Three proposed lower bounds for masses 2, 1 and 1 and charges −1, −1 and 12

In the 3D continuum (ħ = 1), three particles with masses 2, 1 and 1 and charges −1, −1 and 12 have
H = p₁²/4 + p₂²/2 + p₃²/2 + 1/r₁₂ − 12/r₁₃ − 12/r₂₃.
E is the bottom of the spectrum at zero total momentum, with no exchange symmetry imposed.
Test these claims.
(a) With reduced masses 2/3 and 1/2, the cross term p₁·p₂ vanishes for s orbitals and the repulsion is positive, so E ≥ −48 − 36.
(b) With reduced masses the bare state is exp(−8r₁₃ − 6r₂₃), where ⟨r₁₂⟩ ≤ 0.3217. Bazley's projection gives E ≥ −84 + min(1/0.3217, 27).
(c) p₃² = (p₁ + p₂)² ≤ 2p₁² + 2p₂² decouples the particles, with masses 0.4 and 1/3. Dropping the repulsion, E ≥ −0.4·12²/2 − (1/3)·12²/2.

Final and intermediate bounds are rounded outwards (lower ones down, upper ones up), with their coefficients rounded in the safe direction. The gap comes from the printed bounds.

1. A trial state. Any state's mean energy bounds E from above. Put r₁₂ = x + y, r₁₃ = x + z, r₂₃ = y + z, with volume r₁₂r₁₃r₂₃ dx dy dz. For the weight exp(−αx − βy − γz), let Π = αβγ. In units of 1/Π³, the overlap (the integral of 1) is 2(α + β + γ)(αβ + αγ + βγ) − 4Π, and the integral of 1/r₁₂ is 2α²β² + (α + β + γ)Π. By parts, ψ = e^(−F) has ⟨p²⟩ = ⟨∇²F⟩/2. Take ψ = exp(−r₁₂/2 − 3r₁₃/2 − r₂₃).
ψ² has (α, β, γ) = (4, 3, 5), Π = 60 and overlap 2·12·47 − 4·60 = 888. 1/r₁₂ gives 2·12² + 720 = 1008, 1/r₁₃ gives 2·20² + 720 = 1520 and 1/r₂₃ gives 2·15² + 720 = 1170.
Then p₁² gives (1/2)·1008 + (3/2)·1520 = 2784, p₂² gives (1/2)·1008 + 1170 = 1674 and p₃² gives (3/2)·1520 + 1170 = 3450. The kinetic energy is (1/4)·2784 + (1/2)·1674 + (1/2)·3450 = 3258 and the net attraction is −1008 + 12·1520 + 12·1170 = 31272.
Multiplying the exponents by λ gives ⟨H⟩ ≤ 3.66892λ² − 35.2162λ. At λ ≈ 4.799, E ≤ −35.2162²/(4·3.66892) ≤ −84.505.

2. A bound that holds. Since p₃² = (p₁ + p₂)² = p₁²/6 − p₂²/5 + 1.2((5/6)p₁ + p₂)², the kinetic energy is at least that of masses 3/2 and 5/4 around a fixed centre. Without 1/r₁₂ the ground state is exp(−18r₁₃ − 15r₂₃), at −108 − 90 = −198, and the next level is 135/2 higher. The bare ground state has ⟨r₁₂⟩ = 3/36 + 3/30 − (3·18² + 7·18·15 + 3·15²)/(2·33³) ≤ 0.1342, so by Cauchy–Schwarz 1/r₁₂ is at least 1/0.1342 times its projector. That lifts this one state and leaves the next level where it is.
E ≥ −198 + min(1/0.1342, 135/2) ≥ −190.549.

3. The claims.
(a) comes to −84, and is false: the trial state lies at least 0.505 below it. The term p₁·p₂ takes both signs, and a correlated state can make it negative.
(b) comes to −80.892 (rounded down), and is false: the trial state lies at least 3.613 below it. That state isn't an eigenfunction without repulsion. The term p₁·p₂ takes both signs, and a correlated state can make it negative.
(c) comes to −52.8, and is false: the trial state lies at least 31.705 below it. That raises the kinetic energy, where a lower bound has to lower it.

Result: −190.549 ≤ E ≤ −84.505. The gap is 125% of the trial state's total binding, 84.505.